Ground-state bootstrap of two planar rotors with chiral coupling

The angles φⱼ have period 2π, and nⱼ = −i ∂/∂φⱼ has no cut-off. H = n₁² + n₂² + V, with
  V = −cos 2φ₁ + 0.5 sin(φ₁ − φ₂) − cos 2φ₂.
Bound the ground energy E₀ on both sides.

Bounds are rounded outwards (lower ones down, upper ones up). Gaps and growth factors come from the printed numbers, and keep two significant digits.

The ground state is invariant under (φ₁, φ₂) → (−φ₁, −φ₂ + π), (φ₁, φ₂) → (φ₁ + π, φ₂ + π) and (φ₁, φ₂) → (φ₂, φ₁ + π). For an angle θ, write i[H, θ] = 2κm with [θ, m] = i, and V′ = i[m, V]. The stationarity of m sin tθ is the recursion 2κt⟨m cos tθ m⟩ = ⟨V′ sin tθ⟩ − ½κt³⟨cos tθ⟩. For instance, at t = 1:
  θ = 2φ₁: κ = 4, m = 0.5n₁, V′ = sin 2φ₁ + 0.25 cos(φ₁ − φ₂)
    ⟨m cos θ m⟩ = (4 − 16⟨cos 2φ₁⟩ + ⟨sin(φ₁ + φ₂)⟩ − 4⟨cos 4φ₁⟩ + ⟨sin(3φ₁ − φ₂)⟩)/64
  θ = φ₁ − φ₂: κ = 2, m = 0.5n₁ − 0.5n₂, V′ = sin 2φ₁ + 0.5 cos(φ₁ − φ₂) − sin 2φ₂
    ⟨m cos θ m⟩ = (4⟨cos(φ₁ + φ₂)⟩ − 4⟨cos(φ₁ − φ₂)⟩ − 2⟨cos(3φ₁ − φ₂)⟩ + ⟨sin(2φ₁ − 2φ₂)⟩ − 2⟨cos(φ₁ − 3φ₂)⟩)/16

For a real periodic F, H is the local energy ε = (H exp F)/exp F plus a positive form in the operators ∂ⱼ − ∂ⱼF. Take
  F = 0.21 cos 2φ₁ − 0.18 sin(φ₁ − φ₂) + 0.21 cos 2φ₂
  ∂₁F = −0.42 sin 2φ₁ − 0.18 cos(φ₁ − φ₂)
  ∂₂F = 0.18 cos(φ₁ − φ₂) − 0.42 sin 2φ₂
  ε = −0.2088 − 0.16 cos 2φ₁ + 0.14 sin(φ₁ − φ₂) − 0.16 cos 2φ₂ + 0.0882 cos 4φ₁ − 0.0756 sin(3φ₁ − φ₂) − 0.0324 cos(2φ₁ − 2φ₂) − 0.0756 sin(φ₁ − 3φ₂) + 0.0882 cos 4φ₂
A sum of squares proves ε ≥ −0.5, so E₀ ≥ −0.5.

At level L, an operator O combines products of up to L of V's exponentials, and of up to L − 1 with one nⱼ. Every state has ⟨O†O⟩ ≥ 0, and the ground state is stationary and has ⟨O†[H, O]⟩ ≥ 0 too. The least and greatest ⟨H⟩ that they allow bound E₀, by exactly checked semidefinite duals. The gap is from the lower bound to the best trial energy, relative to the energy gained from V, −E₀ ≈ 0.296.

L | operators | lower, from ⟨O†O⟩ alone | lower | upper | gap | seconds
1 | 9 | −0.491 | −0.332 | none | 0.12 | 0.06
2 | 35 | −0.3022 | −0.29643 | 0.978 | 5.8×10⁻⁴ | 0.2
3 | 85 | −0.29640 | −0.296257946 | 0.498 | 1.5×10⁻⁷ | 1

Trial states give E₀ ≤ −0.243 (a product state) and E₀ ≤ −0.296257903 (all |nⱼ| ≤ 15). The bootstrap's upper bound can't pass about −0.029, the ground energy with n shifted by (0.5, 0.5), whose commutators are the same. With constraints left out at level 2:

restriction | lower | distance from the best trial energy grows by
no exponential multiplies an nⱼ | −0.3015 | ×30
only multiples of one term's angle | −0.2991 | ×17
no product of two exponentials | −0.3062 | ×58
no new operator uses 2φ₁ or 2φ₂ | −0.327 | ×180
no new operator uses φ₁ − φ₂ | −0.3010 | ×28

The constraints bound other means too. The last two columns are uncertified.

mean of | certified at level 2, with ⟨H⟩ ≤ the trial energy | an optimum of ⟨O†O⟩ ≥ 0 at level 1 | product state
sin(φ₁ − φ₂) | [−0.217, −0.204] | −0.26 | 0 within 10⁻⁴
cos 2φ₁ | [0.2286, 0.2322] | 0.35 | 0.24
n₁² | [0.1332, 0.1370] | 0.17 | 0.12
n₁n₂ | [−0.0253, −0.0223] | −0.023 | 0 within 10⁻⁴

Second-order perturbation theory gives −0.3125, which is provably too low.